Combining N-representability conditions on a budget: 7 electrons in 7 orbitals of H₃C···H···SiH₃ with H1 2.37 Å from C and 1.47 Å from Si

The reacting complex H₃C···H···SiH₃, with H1 2.37 Å from C and 1.47 Å from Si, in a straight line. Bond lengths in Å: C–H4, C–H5 1.08. We keep 7 electrons in 7 atom-centred combinations of ROHF/6-31G* orbitals of the doublet, and freeze the other 20. They are 1 = sp(C→H5), 2 = s(H5), 3 = sp(C→H4), 4 = s(H4), 5 = s(H1), 6 = sp(Si→H1), 7 = sp(C).

H = Σ h_pq E_pq + ½ Σ (pq|rs)(E_pq E_rs − δ_qr E_ps), where E_pq = a_p†a_q + b_p†b_q, and a and b annihilate up and down electrons. Our bounds are for this finite model, defined by these rounded integrals, with h_pq = h_qp, (pq|rs) = (qp|rs) = (rs|pq) and all others zero. Repulsion integrals under 6 were replaced by their mean field. All energies are in millihartree.
h11 = −2847, h22 = −2170, h33 = −2847, h44 = −2170, h55 = −1978, h66 = −1393, h77 = −2659, h12 = −410, h13 = −142, h14 = −72, h15 = −4, h16 = −1, h17 = −49, h23 = −72, h24 = −33, h25 = −8, h26 = −2, h27 = −5, h34 = −410, h35 = −4, h36 = −1, h37 = −49, h45 = −8, h46 = −2, h47 = −5, h56 = −335, h57 = −40, h67 = −2
(11|11) = 796, (11|22) = 497, (11|33) = 633, (11|44) = 372, (11|55) = 218, (11|66) = 149, (11|77) = 573, (22|22) = 818, (22|33) = 372, (22|44) = 264, (22|55) = 177, (22|66) = 131, (22|77) = 356, (33|33) = 796, (33|44) = 497, (33|55) = 218, (33|66) = 149, (33|77) = 573, (44|44) = 818, (44|55) = 177, (44|66) = 131, (44|77) = 356, (55|55) = 800, (55|66) = 395, (55|77) = 265, (66|66) = 465, (66|77) = 169, (77|77) = 605
(12|12) = 14, (13|13) = 62, (14|14) = 6, (17|17) = 57, (23|23) = 6, (27|27) = 7, (34|34) = 14, (37|37) = 57, (47|47) = 7, (56|56) = 16
(11|12) = 8, (11|13) = 27, (11|14) = 21, (11|17) = 8, (11|23) = 6, (11|24) = −6, (11|34) = −20, (11|37) = −24, (11|47) = 13, (11|57) = −8, (11|67) = 9, (22|12) = 24, (22|13) = 23, (22|14) = 14, (22|23) = −21, (22|24) = −8, (22|27) = −27, (22|34) = −7, (22|37) = −22, (33|12) = −20, (33|13) = 27, (33|14) = 6, (33|17) = −24, (33|23) = 21, (33|24) = −6, (33|27) = 13, (33|34) = 8, (33|37) = 8, (33|57) = −8, (33|67) = 9, (44|12) = −7, (44|13) = 23, (44|14) = −21, (44|17) = −22, (44|23) = 14, (44|24) = −8, (44|34) = 24, (44|47) = −27, (55|13) = −7, (55|17) = 16, (55|27) = 9, (55|37) = 16, (55|47) = 9, (55|56) = 18, (55|57) = −13, (55|67) = −6, (66|17) = 7, (66|37) = 7, (66|56) = 26, (66|57) = −7, (66|67) = −8, (77|12) = −11, (77|14) = 15, (77|17) = 22, (77|23) = 15, (77|27) = 13, (77|34) = −11, (77|37) = 22, (77|47) = 13, (77|67) = 9
(12|13) = 6, (13|14) = −6, (13|17) = −10, (13|23) = −6, (13|27) = −6, (13|34) = 6, (13|37) = −10, (13|47) = −6, (14|17) = 6, (17|37) = 13, (17|47) = 6, (23|37) = 6, (27|37) = 6

What is the best lower bound on the energy E of the lowest doublet that we can find, if the conditions that we add to P, Q and G may cost 5000 in all? The variational 2-RDM (two-electron reduced density matrix) lower bound, or bootstrap, is a semidefinite program. Its unknowns are the one- and two-body moments (expectation values), and it minimizes ⟨H⟩ under conditions that the true state meets. The moments that it finds, the minimizer, need not be those of any state. They can be taken real, and averaged over spin rotations. For an open shell, averaging over rotations makes the program smaller but the bound weaker. We start with the sum rules ⟨N⟩ = 7, ⟨E_pq N⟩ = 7⟨E_pq⟩ and ⟨S²⟩ = ¾, and with ⟨O†O⟩ ≥ 0 for every O that removes two electrons (the P condition), adds two (Q) or moves one (G).

For orbital 1, say, α1 = a1†a1, β1 = b1†b1, α1′ = 1 − α1, n1 = E11, q1 = n1 − 1, S1 is its spin, and s1 projects on single occupation. A configuration lists the number of electrons in each orbital. The upper bound comes from a trial state, here the lowest doublet eigenvector, at −11439.908. Its main configurations, with their weights rounded down, are 1111111 19.4%, 1111201 8.7%, 1120111 8.7%, 2011111 8.7%, 0211111 5.1%, 1102111 5.1%. Numbers are computed in floating point unless they are called proved. Proved bounds are rounded outwards. Unproved energies and gains can be off by 1 in their last digit, as we round them so that they add up. Working uses the printed numbers, an expectation value given without working uses the unrounded moments, and a 0 may be a small number rounded.

P, Q and G give −11446.493, which leaves a gap of 6.585. We show a few of the moments, rounded, in units of 10⁻⁴. We mostly pick ones that differ a lot from the trial state's, or that a test below depends on.
moment | meaning | trial state | minimizer
S1·S2 | spin correlation of sp(C→H5) and s(H5) | −4330 | −4399
S1·S7 | spin correlation of sp(C→H5) and sp(C) | 231 | 411
S2·S7 | spin correlation of s(H5) and sp(C) | −244 | −407
S3·S7 | spin correlation of sp(C→H4) and sp(C) | 231 | 411
S4·S7 | spin correlation of s(H4) and sp(C) | −244 | −407
E31 | an electron from sp(C→H5) to sp(C→H4) | −59 | −46
E75 | an electron from s(H1) to sp(C) | 1142 | 1234
Against the trial state, the minimizer changes the terms of H that move no electrons by −8.50. Among the others, it saves most on moving an electron from s(H1) to sp(C) (−1.43), then an electron from sp(C→H5) to sp(C→H4) (−0.63), then a pair from sp(C→H5) to sp(C→H4) (−0.43).

Erdahl's T1 condition is ⟨O†O + OO†⟩ ≥ 0 for any sum O of products of three annihilators. The three-body terms cancel. T2 is like T1, but for products of a creator followed by two annihilators. The negative eigenvalues of the whole T1 matrix, over spin orbitals, add up to −1351 in those units, with most weight on products of the orbitals 127 (9%), 347 (9%), 124 (4%) and 234 (4%). Those of T2 add up to −6102, led by 7†12 (3%), 7†34 (3%), 1†12 (2%) and 3†34 (2%).

To find the numbered tests, we scan thousands of simple inequalities at the minimizer, and pick a few that it breaks, favouring short ones with a large estimated gain.

(1) This tests the amplitude for moving two electrons from s(H4) to s(H5) and sp(C) with the T1 operators u = a1a2b7, v = a1b2a7 and w = a1a4b4, writing (u,v) for ⟨u†v + vu†⟩.
(u,u) = ⟨α1α2β7 + α1′α2′β7′⟩ = ⟨¼ + ¼ q1q2 + ¼ q1q7 + ¼ q2q7 + ⅓ S1·S2 − ⅓ S1·S7 − ⅓ S2·S7⟩ = 2500 + ¼(−4085) + ¼(−81) + ¼(33) + ⅓(−4399) − ⅓(411) − ⅓(−407) ≈ −0.9, which is already impossible
(v,v) = ⟨α1β2α7 + α1′β2′α7′⟩ = ⟨¼ + ¼ q1q2 + ¼ q1q7 + ¼ q2q7 − ⅓ S1·S2 + ⅓ S1·S7 − ⅓ S2·S7⟩ = 2500 + ¼(−4085) + ¼(−81) + ¼(33) − ⅓(−4399) + ⅓(411) − ⅓(−407) ≈ 3206
(w,w) = ⟨α1α4β4 + α1′α4′β4′⟩ = ⟨½ − ½ s4 + ½ q1q4⟩ = 5000 − ½(5903) + ½(139) = 2118
(u,v) = ⟨−a2†b7†b2a7⟩ = ⟨⅔ S2·S7⟩ = ⅔(−407) ≈ −271
(u,w) = ⟨a2†b7†b4a4⟩ = ⟨½ E24E74⟩ = ½(−248) = −124
(v,w) = ⟨−a7†b2†b4a4⟩ = ⟨−½ E24E74⟩ = −½(−248) = 124
For O = 15u + v + w, (O,O) = 225(−0.9) + 3206 + 2118 + 30(−271) + 30(−124) + 2(124) = −6480.5, which is impossible. The trial state gives 2548.

(2) This tests the spins and occupations of sp(C→H5), s(H5) and sp(C) with the T1 operators u = a1a2b7 and v = a1b2a7.
(u,u) = ⟨α1α2β7 + α1′α2′β7′⟩ = ⟨¼ + ¼ q1q2 + ¼ q1q7 + ¼ q2q7 + ⅓ S1·S2 − ⅓ S1·S7 − ⅓ S2·S7⟩ = 2500 + ¼(−4085) + ¼(−81) + ¼(33) + ⅓(−4399) − ⅓(411) − ⅓(−407) ≈ −0.9, which is already impossible
(v,v) = ⟨α1β2α7 + α1′β2′α7′⟩ = ⟨¼ + ¼ q1q2 + ¼ q1q7 + ¼ q2q7 − ⅓ S1·S2 + ⅓ S1·S7 − ⅓ S2·S7⟩ = 2500 + ¼(−4085) + ¼(−81) + ¼(33) − ⅓(−4399) + ⅓(411) − ⅓(−407) ≈ 3206
(u,v) = ⟨−a2†b7†b2a7⟩ = ⟨⅔ S2·S7⟩ = ⅔(−407) ≈ −271
For O = 13u + v, (O,O) = 169(−0.9) + 3206 + 26(−271) ≈ −3992, which is impossible. The trial state gives 833. Mixing in 3992/4825 ≈ 83% of the trial state would repair it, so alone it can close at most that much of the gap.

T2′ extends T2 by letting each of its two squares add its own single annihilators, on any of the same orbitals, to O. Braces limit O to some orbitals. Three sets in braces give the orbitals for each of O's three factors. Doublet or quartet limits O to that spin.
A condition's cost is its number of Lagrange multipliers: one for an equation or inequality, and r(r + 1)/2 for each spin block with r rows, which makes 3724 for P, Q and G. Its least eigenvalue is that of its matrix at the current minimizer, in the moments' units, with a row for each distinct product of operators. Its gain is the rise in the bound when we add it and solve again.
These are the candidates, each tried on its own. Some come from the tests. The others are of types drawn at random, with any orbitals picked from many choices for a large estimated gain, at this minimizer or at the one with another candidate added.
condition | cost | least eigenvalue | gain
(a) (2) alone | 1 | – | 0.503
(b) T1 on {1}{2,4}{4,7} | 34 | −51 | 1.254
(c) T1 on {1,3}{1,2,3,4}{2,3,4,7} | 510 | −60 | 4.039
(d) quartet T1 | 630 | −11 | 0.506
(e) T1 on {1,3,5,6,7} | 875 | −23 | 0.296
(f) T2′ on {2,3,4,7}†{1,4}{2,3} | 1039 | −49 | 1.583
(g) T2 on {2,3,7}†{1,3,4}{2,3,7} | 1626 | −52 | 2.280
(h) T2 on {1,2,3,5,6,7}†{5,6,7}{5,6,7} | 1656 | −25 | 0.239

Do the gains add? We try some pairs.
conditions | cost | sum of their gains | gain together
(a) and (b) | 35 | 1.757 | 1.254
(a) and (c) | 511 | 4.542 | 4.039
(a) and (f) | 1040 | 2.086 | 1.693
(b) and (c) | 544 | 5.293 | 4.039
(c) and (e) | 1385 | 4.335 | 4.577
(c) and (g) | 2136 | 6.319 | 4.193
(c) and (h) | 2166 | 4.278 | 4.524
(d) and (f) | 1669 | 2.089 | 2.925
(d) and (g) | 2256 | 2.786 | 3.074
(d) and (h) | 2286 | 0.745 | 0.645
(e) and (f) | 1914 | 1.879 | 2.367
(f) and (g) | 2665 | 3.863 | 2.394
Of these pairs, (c) and (g) overlap most, by 2.126. (d) and (f) help each other most, by 0.836.

These are all the combinations that fit the budget and leave no room for another candidate.
conditions | cost | sum of their gains | gain together
(a), (b), (c), (d), (e), (f) and (g) | 4715 | 10.461 | 4.790
(a), (b), (c), (d), (e), (f) and (h) | 4745 | 8.420 | 4.764
(a), (b), (c), (d), (g) and (h) | 4457 | 8.821 | 4.742
(a), (b), (c), (e), (g) and (h) | 4702 | 8.611 | 4.690
(a), (b), (c), (f), (g) and (h) | 4866 | 9.898 | 4.609
(a), (b), (d), (e), (g) and (h) | 4822 | 5.078 | 3.596
(a), (b), (d), (f), (g) and (h) | 4986 | 6.365 | 3.743
We keep (a), (b), (c), (d), (e), (f) and (g). Adding up the separate gains would have made the same choice.

The gap is now 1.795. What is still wrong with the minimizer?
moment | meaning | trial state | minimizer
S2·S7 | spin correlation of s(H5) and sp(C) | −244 | −277
S5·S7 | spin correlation of s(H1) and sp(C) | −148 | −202
S6·S7 | spin correlation of sp(Si→H1) and sp(C) | 142 | 188
E31 | an electron from sp(C→H5) to sp(C→H4) | −59 | −42
E75 | an electron from s(H1) to sp(C) | 1142 | 1212
Against the trial state, the minimizer changes the terms of H that move no electrons by −1.42. Among the others, it saves most on moving an electron from s(H1) to sp(C) (−1.08), then an electron from sp(C→H5) to sp(C→H4) (−0.37).

The negative eigenvalues of T1 add up to −390, led by 127 (5%), 347 (4%), 567 (4%) and 577 (4%). Those of T2 add up to −1918, led by 7†56 (2%), 7†34 (2%), 7†12 (2%) and 4†56 (2%).

Leaving out each addition in turn would lose 0.000, 0.000, 0.982, 0.128, 0.356, 0.009 and 0.061. So T1 on {1}{2,4}{4,7}, for one, could now be dropped. For comparison, P, Q and G would leave 1.118 with all of T1 at a cost of 6958, or 0.103 with all of T2′ at a cost of 74781.

For the member of the multiplet with Sz = S, which S₊ annihilates, instead of the average over rotations, P, Q and G alone would cost 10675 and leave an energy gap of 2.142.

For the conditions that we kept, the Lagrange multipliers write H as a constant plus terms with nonnegative expectation values (a sum-of-squares certificate, too long to print). Rounding them and the trial state, checking in exact arithmetic and rounding the result outwards proves −11441.704 ≤ E ≤ −11439.908.
Evaluating the certificate in the trial state shows where the remaining gap is, rounded so as to add up: 0.041 in P, 0.107 in Q, 0.639 in G, 0.482 in T1 on {1,3}{1,2,3,4}{2,3,4,7}, 0.130 in quartet T1, 0.127 in T1 on {1,3,5,6,7}, 0.049 in T2′ on {2,3,4,7}†{1,4}{2,3} and 0.220 in T2 on {2,3,7}†{1,3,4}{2,3,7}. The other conditions have under 0.001 each.